Error bounds on the double occupancy of H in phosphonium

Phosphonium, PH₄⁺, is a regular tetrahedron with twofold axes x, y and z. It has P–H = 1.41 Å. Ĥ is the Coulomb Hamiltonian of 8 electrons (10 more are frozen) in 8 orbitals: 3a₁² 2t₂⁶ of Hartree–Fock (RHF) in cc-pVDZ, and the 4 virtual combinations closest to the STO-3G space. Its rounded integrals define a finite-basis problem, not the continuum one. Energies are in mEh, with totals counted from E(RHF) = −342.785 Eh. The Fock levels are 3a₁ −1173 (63% on P), 2t₂ −831 (54% on H), 4a₁ 120 (63% on H) and 3t₂ 168 (54% on P). Percentages are uncertified weights of orbitals on sets of like atoms and, below, of vectors in excitations i → a of the RHF determinant (only the largest are listed).

ψ is the lowest of 468 ¹A states (in D₂), and A is the double occupancy of H, n↑n↓ in its atomic 1s orbital, averaged over the 4 such atoms. Operators are projected on these states. Atomic orbitals are the valence STO-3G functions, projected on the active orbitals and Löwdin-orthogonalized. Enclose ⟨A⟩ in ψ from the means E, a and standard deviations σ, Δ of Ĥ, A in trial states φ: configuration interaction truncated by excitation rank. A sharp floor under the second level may be used. Bounds are rounded outwards. Widths are taken from the printed bounds; other table entries, intermediate steps and diagnostics use unrounded values.

As an exception, ratios quoted in the text come from the printed numbers. Bounds on sin θ and the margin after ± are rounded up, and the worst-case cos θ down.

On the ¹A states, verified factorizations give A₋ = 0 ≤ A ≤ A₊ = 1. The determinant's Δ² = 0.213² is 50% 2t₂ → 3t₂, 16% 3a₁ → 4a₁ and 11% 2t₂² → 3t₂², and its σ² = 289² is 42% 2t₂² → 3t₂², 25% 3a₁ 2t₂ → 4a₁ 3t₂ and 15% 2t₂² → 4a₁ 3t₂. The second ¹A level (89% 2t₂ → 3t₂), rounded down, is β = 595. A verified Cholesky factorization of Ĥ − β plus a rank-one term proves that only ψ lies below it (this step needs the whole matrix, and is not timed below).

Write ψ = φ cos θ + χ sin θ, with χ ⊥ φ. Any admixture of levels above β adds to the spread of φ's energy, so (Temple, Eckart) tan θ ≤ σ/(β − E), which for CISD is 73.04/(595 + 58.3): at worst, sin θ = 0.1112 and cos θ = 0.9937. If B ⪰ 0 has mean b in φ, Cauchy–Schwarz gives ⟨B⟩ ≥ ⟨ψ|B|φ⟩²/b ≥ (b cos θ − Δ sin θ)²/b for a positive bracket (Weinhold). Here a = 0.199 and Δ = 0.1920. For B = A the bracket is 0.199×0.9937 − 0.1920×0.1112 = 0.176, so ⟨A⟩ ≥ 0.176²/0.199 ≈ 0.15. For B = 1 − A the bracket is 0.801×0.9937 − 0.1920×0.1112 = 0.775, so ⟨A⟩ ≤ 1 − 0.775²/0.801 ≈ 0.251. Without Δ, the bound a ± (A₊ − A₋) sin θ = 0.199 ± 0.112 is 2.4 times as wide.

The same steps for each trial state, with the milliseconds taken to find it, give:
φ | dimension | ms | E | σ | a | Δ | sin θ ≤ | lower | upper
RHF | 1 | <0.1 | 0.0 | 289 | 0.245 | 0.213 | 0.438 | 0.06 | 0.55
CISD | 45 | 0.4 | −58.3 | 73.0 | 0.199 | 0.192 | 0.112 | 0.156 | 0.251
CISDT | 149 | 1 | −58.6 | 68.5 | 0.199 | 0.192 | 0.105 | 0.158 | 0.247
CISDTQ | 319 | 5 | −60.4 | 9.98 | 0.196 | 0.193 | 0.0153 | 0.190 | 0.203
CISDTQ5 | 423 | 10 | −60.4 | 8.55 | 0.196 | 0.193 | 0.0131 | 0.190 | 0.202
CISDTQ56 | 463 | 12 | −60.4 | 0.655 | 0.19592 | 0.193 | 0.000999 | 0.19553 | 0.19631

The RHF value, 0.244696, is first excluded by CISDTQ, and CISDTQ56 proves that correlation in this space lowers ⟨A⟩ by 0.04838 to 0.04917. The width at CISDTQ56 is 1.6% of 0.0488, the distance from RHF's 0.2447 to the uncertified true 0.1959.

Diagonalization (uncertified) gives E₀ = −60.40 and ⟨A⟩ = 0.195916, and locates the slack. For some of the trial states, the table compares the bound on sin θ that an exact E₀ would allow with the true value, and then shows what the error χ is made of and how much it changes ⟨A⟩:
φ | E − E₀ | Eckart's √((E − E₀)/(β − E₀)) | true sin θ | χ | unsigned cosine of χ and (A − a)φ | linear term, sin 2θ ⟨χ, Aφ⟩ | ⟨A⟩ − a
CISD | 2.1 | 0.057 | 0.030 | 74% quadruples | 0.27 | −0.0031 | −0.0032
CISDT | 1.8 | 0.052 | 0.027 | 94% quadruples | 0.27 | −0.0028 | −0.0028
CISDTQ | 0.026 | 0.0064 | 0.0027 | 62% 6-fold excitations | 0.060 | −6.2×10⁻⁵ | −6.2×10⁻⁵
CISDTQ5 | 0.018 | 0.0053 | 0.0021 | 98% 6-fold excitations | 0.052 | −4.3×10⁻⁵ | −4.2×10⁻⁵
CISDTQ56 | 8.3×10⁻⁵ | 0.00036 | 0.00013 | 70% 8-fold excitations | 0.0063 | −3.1×10⁻⁷ | −3.1×10⁻⁷

At CISDT, the bound on sin θ is 3.9 times the truth: it allows for an error only 655 above E₀, while the root-mean-square excitation is 2550. For CISDT, (A − a)φ is 58% singles and χ mainly quadruples, and taking the two as parallel overstates the linear term 3.7-fold.

With CISDTQ56's sin θ ≤ 0.000999, other observables are bounded too:
observable | range | RHF | a | Δ | lower | upper
P–H spin correlation, the scalar product of the valence spins on the two atoms, averaged over the 4 such bonds | [−1.5, 0] | −0.3669 | −0.4589 | 0.372 | −0.4597 | −0.4581
mean square charge of P, (n − 5)², where n counts the electrons in its valence atomic orbitals | [0, 25] | 2.873 | 2.371 | 3.06 | 2.364 | 2.377

Varying P–H, with new orbitals, CISDTQ56 gives:
P–H | β − E | σ | sin θ ≤ | range | a | Δ | lower | upper
1.20 Å | 809 | 0.287 | 0.000356 | [0, 1] | 0.22933 | 0.207 | 0.22918 | 0.22948
1.41 Å | 655 | 0.655 | 0.000999 | [0, 1] | 0.19592 | 0.193 | 0.19553 | 0.19631
1.60 Å | 522 | 1.38 | 0.00264 | [0, 1] | 0.1647 | 0.178 | 0.1637 | 0.1657
1.90 Å | 332 | 3.62 | 0.0110 | [0, 1] | 0.1192 | 0.155 | 0.1158 | 0.1228
2.30 Å | 155 | 8.36 | 0.0538 | [0, 1] | 0.072 | 0.124 | 0.059 | 0.088

So ⟨A⟩ falls at each step from 1.20 Å to 2.30 Å.